Energy bounds for the spin-½ Heisenberg chain with Fibonacci bonds

An infinite chain has spins Sₙ of length ½ (ħ = 1). A bond of type A adds 0.5 Sₙ·Sₙ₊₁ to H, and one of type B adds Sₙ·Sₙ₊₁. The letters are those of the infinite word that A → AB, B → A generates. Bound the ground-state energy per site, e.

Bounds are rounded outwards (lower ones down, upper ones up). Gaps come from the printed bounds.

The word begins ABAABABAABAABABAABABAABA. The letter counts transform by [[1, 1], [1, 0]], with leading eigenvalue (1 + √5)/2, so A and B have frequencies (−1 + √5)/2 and (3 − √5)/2. Counting longer words in the substituted ones gives theirs likewise. Share each term equally among the windows of three spins that hold it. H is the sum of the windows' operators, so e is at least the mean of their lowest levels.

bonds | frequency | operator | lowest level
AA | −2 + √5 | 0.25 S₁·S₂ + 0.25 S₂·S₃ | −0.25
AB | (3 − √5)/2 | 0.25 S₁·S₂ + 0.5 S₂·S₃ | −(3 + 2√3)/16 ≈ −0.4040
BA | (3 − √5)/2 | 0.5 S₁·S₂ + 0.25 S₂·S₃ | −(3 + 2√3)/16 ≈ −0.4040

So e ≥ −0.3677.

On four spins equal shares give −0.3844. Shares may depend on the word, if they still add up along the chain. These optimized and rounded ones do better:

bonds | frequency | operator | lowest level
AAB | −2 + √5 | 0.5 S₂·S₃ + 0.5 S₃·S₄ | −0.5
ABA | (3 − √5)/2 | 0 | 0
BAA | −2 + √5 | 0.5 S₁·S₂ + 0.5 S₂·S₃ | −0.5
BAB | (7 − 3√5)/2 | 0.5 S₁·S₂ + 0.5 S₂·S₃ + 0.5 S₃·S₄ | −(3 + 2√3)/8 ≈ −0.8080

So e ≥ −0.3540.

On five spins equal shares give −0.3562. These optimized and rounded ones do better:

bonds | frequency | operator | lowest level
AABA | −2 + √5 | 0.05 S₁·S₂ + 0.15 S₂·S₃ + 0.3 S₃·S₄ + 0.1 S₄·S₅ | −0.2908
ABAA | −2 + √5 | 0.1 S₁·S₂ + 0.3 S₂·S₃ + 0.15 S₃·S₄ + 0.05 S₄·S₅ | −0.2908
ABAB | (7 − 3√5)/2 | 0.1 S₁·S₂ + 0.4 S₂·S₃ + 0.15 S₃·S₄ + 0.1 S₄·S₅ | −(11 + 2√103)/80 ≈ −0.3912
BAAB | −2 + √5 | 0.2 S₁·S₂ + 0.2 S₂·S₃ + 0.2 S₃·S₄ + 0.2 S₄·S₅ | −0.3856
BABA | (7 − 3√5)/2 | 0.1 S₁·S₂ + 0.15 S₂·S₃ + 0.4 S₃·S₄ + 0.1 S₄·S₅ | −(11 + 2√103)/80 ≈ −0.3912

So e ≥ −0.3425.

From above, cut the chain into blocks in symmetrized ground states, so that cut bonds average to zero. For example, open blocks have ground energies −0.375 for A, −0.750 for B, −1.161 for AAB, −1.000 for ABA and −1.526 for BAB. Optimized cuts give e ≤ −0.286 for blocks of up to 2 spins, −0.314 for 4, −0.320 for 6, −0.3231 for 8, −0.3231 for 10, −0.3240 for 12 and −0.3250 for 14. With up to six, the main blocks are BAABA (33% of the spins), BAAB (28%) and ABAAB (21%). After 15 substitutions A and B become blocks of 1597 and 987 spins that tile the chain with the frequencies of A and B. On them, matrix-product states of bond dimension 16 have energies of at most −523.93 and −324.01, so the mean energy over the mean length gives e ≤ −0.3281.

In the optimized lower bounds below, each window may pass to the next any operator on their common spins, which can beat the shares printed above. A gap is the distance to −0.3281, as a fraction of |e| ≈ 0.3281.

spins | words | equal shares | gap | optimized | gap | time
3 | 3 | −0.3677 | 12% | −0.3677 | 12% | 0.07 s
4 | 4 | −0.3844 | 17% | −0.3540 | 7.9% | 0.2 s
5 | 5 | −0.3562 | 8.6% | −0.342 | 4.2% | 0.2 s
6 | 6 | −0.361 | 10% | −0.3358 | 2.3% | 0.5 s
7 | 7 | −0.349 | 6.4% | −0.3331 | 1.5% | 0.8 s
8 | 8 | −0.351 | 7.0% | −0.3331 | 1.5% | 2 s

Hence −0.3331 ≤ e ≤ −0.3281. The lower bound comes from the optimized windows of seven spins in this table, by a separate certificate that is not printed.